Frustrating spins 1 on a hexagonal bipyramid

All 8 sites have spin s = 1. H = Σ J Sᵢ·Sⱼ over 18 bonds:
J = 2 on 1–2, 1–6, 2–3, 3–4, 4–5, 5–6
J = 1 on 1–7, 1–8, 3–7, 3–8, 5–7, 5–8
J = x on 2–7, 2–8, 4–7, 4–8, 6–7, 6–8
As x rises from 0, bound the first point x* at which the ground state's total spin changes.

Bounds are rounded outwards (lower ones down, upper ones up), and the intercepts and slopes of the states' lines are rounded up. Percentages come from the printed bounds.

Write H = A + xB. For x ≤ 0, Lieb–Mattis applies to the sublattices {1,3,5} and {2,4,6,7,8}, of spins 3×1 = 3 and 5×1 = 5, so S = 2. Let E be the lowest energy with S = 2, and F that of the other 8 sectors. Certified diagonalization (<0.1 s) gives, at x = 0:
S | multiplets | energy ≥ | slope ⟨B⟩ ≤
0 | 91 | −17.235 | 0.001
1 | 232 | −19.820 | 2.866
2 | 280 | −22.559 | 5.783
3 | 238 | −18.872 | 5.746
4 | 154 | −13.937 | 5.729
5 | 76 | −7.750 | 5.756
The 3 sectors left out have energy ≥ −0.341.

Split B into solvable pieces, with S(…) summing spins:
  S(7,8)·S(2,4,6) ≥ −2×(3 + 1) = −8
So B ≥ −8. By Weyl, F ≥ −19.82 − 8x while E's state at x = 0 gives E ≤ −22.558 + 5.783x, so x* ≥ 2.738/13.783 ≥ 0.198.

E and F are concave, so they lie above their chords and below their states' lines ⟨A⟩ + x⟨B⟩. The spin holds while one of E's lines is under F's chords, and has changed once one of F's lines is under E's chords. A coarse scan first finds the spin changed at x = 1, so start there.
x = 1: E ≥ −17.235 with line −17.234 + 0.001x, and F ≥ −18.924 (S = 0) with line −15.923 − 2.999x.
  −22.558 + 5.783x minus F's chord is −2.738 at 0 and 2.149 at 1, so x* ≥ 1×2.738/4.887 ≥ 0.56.
  −15.923 − 2.999x minus E's chord is 6.636 at 0 and −1.687 at 1, so x* ≤ 1×6.636/8.323 ≤ 0.80.
x = 0.7: E ≥ −18.581 with line −22.407 + 5.468x, and F ≥ −18.73 (S = 1) with line −19.037 + 0.44x.
  −22.407 + 5.468x minus F's chord is −2.587 at 0 and 0.1506 at 0.7, so x* ≥ 0.7×2.587/2.7376 ≥ 0.661.
  −19.037 + 0.44x minus E's chord is 3.522 at 0 and −0.148 at 0.7, so x* ≤ 0.7×3.522/3.67 ≤ 0.672.
x = 0.665: E ≥ −18.7725 with line −22.4392 + 5.5141x, and F ≥ −18.746 (S = 1) with line −19.0784 + 0.4999x.
  [0, 0.665] is safe: at worst, at 0.665, −18.772 < −18.746.
  −22.4392 + 5.5141x minus F's chord is −0.0263235 at 0.665 and 0.15067 at 0.7, so x* ≥ 0.665 + 0.035×0.0263235/0.1769935 ≥ 0.6702.
  −19.0784 + 0.4999x minus E's chord is 0.0265335 at 0.665 and −0.14747 at 0.7, so x* ≤ 0.665 + 0.035×0.0265335/0.1740035 ≤ 0.6704.

So 0.6702 ≤ x* ≤ 0.6704. The width is 0.030% of the lower end, and Weyl's bound reached 30% of that end. To first order in x, S = 0 would cross at (−17.235 + 22.559)/(5.783 − 0.001) ≈ 0.921. Classical spins start to cant near 0.667. Further diagonalization finds a ground state with S = 1 at x = 0.672; S = 0 at x = 1; S = 1 at x = 1.5; S = 2 at x = 2, 3, 5 and 10.